⁶¹Zn in the p3/2–f5/2–p1/2 shell model with a Gaussian force, spin 7/2

⁶¹Zn is modelled as two protons and three neutrons outside an inert ⁵⁶Ni core, in the finite basis of the orbits 1p3/2, 0f5/2 and 1p1/2 at ε = 0, 0.8 and 1.1 MeV. They interact only through the force v exp(−r₁₂²/(0.6 b)²), for oscillator orbitals of length b, with v = −60, −60, 12 and 12 MeV in triplet-even, singlet-even, triplet-odd and singlet-odd states. Bound E, the lowest of the 368 levels with spin I = 7/2.

After allowing for any numerical error, bounds are rounded outwards (lower ones down, upper ones up). Gaps come from the printed numbers, and each set of other percentages is rounded to sum to 100%, counting any unlisted rest.

Diagonal elements of the interaction V, in MeV:
p3/2–p3/2, J = 0…3: −1.27, −0.75, −0.29, −1.03
p3/2–f5/2, J = 1…4: −1.26, −0.53, −0.32, −0.54 (T = 0) and 0.11, −0.06, 0.01, −0.42 (T = 1)
p3/2–p1/2, J = 1, 2: −1.33, −1.03 (T = 0) and 0.08, −0.66 (T = 1)
f5/2–f5/2, J = 0…5: −1.21, −0.72, −0.30, −0.49, −0.13, −0.99
f5/2–p1/2, J = 2, 3: −0.28, −0.79 (T = 0) and −0.38, 0.04 (T = 1)
p1/2–p1/2, J = 0, 1: −0.59, −0.82
Between J = 0 pairs in p3/2, f5/2, p1/2, V ≈ [−1.27, −0.58, −0.96; −0.58, −1.21, −0.38; −0.96, −0.38, −0.59].

Average over all determinants of protons (p3/2)², neutrons (p3/2)³. Pair counts times means of the unrounded V, isospin 0 then 1, are 3.75·(−0.948) + 6.25·(−0.452) for p3/2–p3/2. With Σε = 0, this centroid, taken without regard to spin, is −6.38.

H is the sum over 10 pairs of V + (ε₁ + ε₂)/4, whose lowest eigenvalues, with their (J, T), are at least −2.153 (0, 1), −1.879 (1, 0), −1.396 (1, 0) and −1.046 (3, 0). So E ≥ 10·(−2.153) ≥ −21.53. By Sasaki's bound one pair state holds at most (5 − 1)/2 = 2 pairs, so filling the multiplets gives E ≥ 6·(−2.153) + 4·(−1.879) ≥ −20.44.

Minimizing ⟨H⟩ over two-body density matrices that obey necessary conditions gives a lower bound. Coupled to good angular momentum, the matrix has 63 entries, with ⟨I²⟩ = 63/4 (which fixes the spin only on average) and ⟨T²⟩ ≥ 3/4. D, Q and G require ⟨O†O⟩ ≥ 0 for O = aa, a†a† and a†a, and T1 and T2 require ⟨O†O + OO†⟩ ≥ 0 for a†a†a† and a†a†a, in blocks labelled by the rank and isospin of O. Where a row's optimum clearly violates a block not yet imposed, one is named.
conditions | blocks, largest size | E ≥ | gap | violated eigenvalue | time
D | 10, 5 | −16.41 | 684% | G(1, 0): −0.80 | 30 ms
DQ | 20, 5 | −16.41 | 684% | G(1, 0): −0.80 | 50 ms
DG | 22, 8 | −10.67 | 235% | T2(3/2, 1/2): −0.085 | 80 ms
DQG | 32, 8 | −10.67 | 235% | T2(3/2, 1/2): −0.085 | 0.1 s
+T1 | 45, 22 | −10.67 | 235% | T2(3/2, 1/2): −0.085 | 0.2 s
+T2 | 60, 66 | −9.95 | 179% | – | 1 s
From above, diagonalization (995 states, 90 ms) gives −7.66. So −9.95 ≤ E ≤ −7.66 MeV, with the lower bound from the +T2 row, whose own certificate isn't printed. Gaps to that upper bound are shares of 1.28 MeV, the trial state's gain below the centroid.

In the trial state, the DQG certificate's squares make up its gap of 3.01 MeV (G 85%, D 15%). Of its 12 G blocks, these matter most. Listed, from unrounded values, are the lowest eigenvalue at the DQ optimum, the MeV lost if the block is dropped, its squares' value in the trial state, and the main transitions in its leading square.
block | eigenvalue | loss | value | transitions
(1, 0) | −0.80 | 1.9 | 1.28 | 33% p3/2→p3/2, 32% p1/2→p3/2, 15% f5/2→f5/2
(1, 1) | −0.25 | 0.27 | 0.81 | 31% p1/2→p3/2, 31% p3/2→p3/2, 20% f5/2→f5/2
(2, 0) | −0.72 | 0.22 | 0.43 | 49% f5/2→p1/2, 25% f5/2→p3/2, 21% p1/2→f5/2

The orbits' occupations (uncertified), and the number of pairs in the fullest J = 0 isotriplet:
optimum | p3/2 | f5/2 | p1/2 | pairs
DQ | 2.14 | 1.99 | 0.86 | 6.86
DQG | 3.26 | 0.95 | 0.79 | 2.22
+T1 | 3.26 | 0.95 | 0.79 | 2.22
+T2 | 3.47 | 0.75 | 0.78 | 1.74
diagonalization | 3.72 | 0.52 | 0.76 | 0.79

The lowest level of each of these spins, with the same H, has these two lower bounds and upper bound:
I | DQG | +T2 | E ≤
1/2 | −11.44 | −10.85 | −8.93
3/2 | −11.30 | −10.72 | −9.45
5/2 | −11.05 | −10.42 | −8.87
7/2 | −10.67 | −9.95 | −7.66
9/2 | −10.13 | −9.30 | −7.97
11/2 | −9.40 | −8.49 | −5.90
13/2 | −8.44 | −7.50 | −6.01
These figures can't order I = 1/2, 5/2 or 7/2 against I = 3/2. Above the I = 3/2 level, I = 9/2 lies at 0.15 to 2.75, I = 13/2 lies at 1.95 to 4.71 and I = 11/2 lies at 0.96 to 4.82 MeV. A mixture of the I = 3/2 and 9/2 trial states has the same ⟨I²⟩ as I = 7/2 and an energy of at most −8.60, so no further positivity condition could lift that spin's bound above that energy.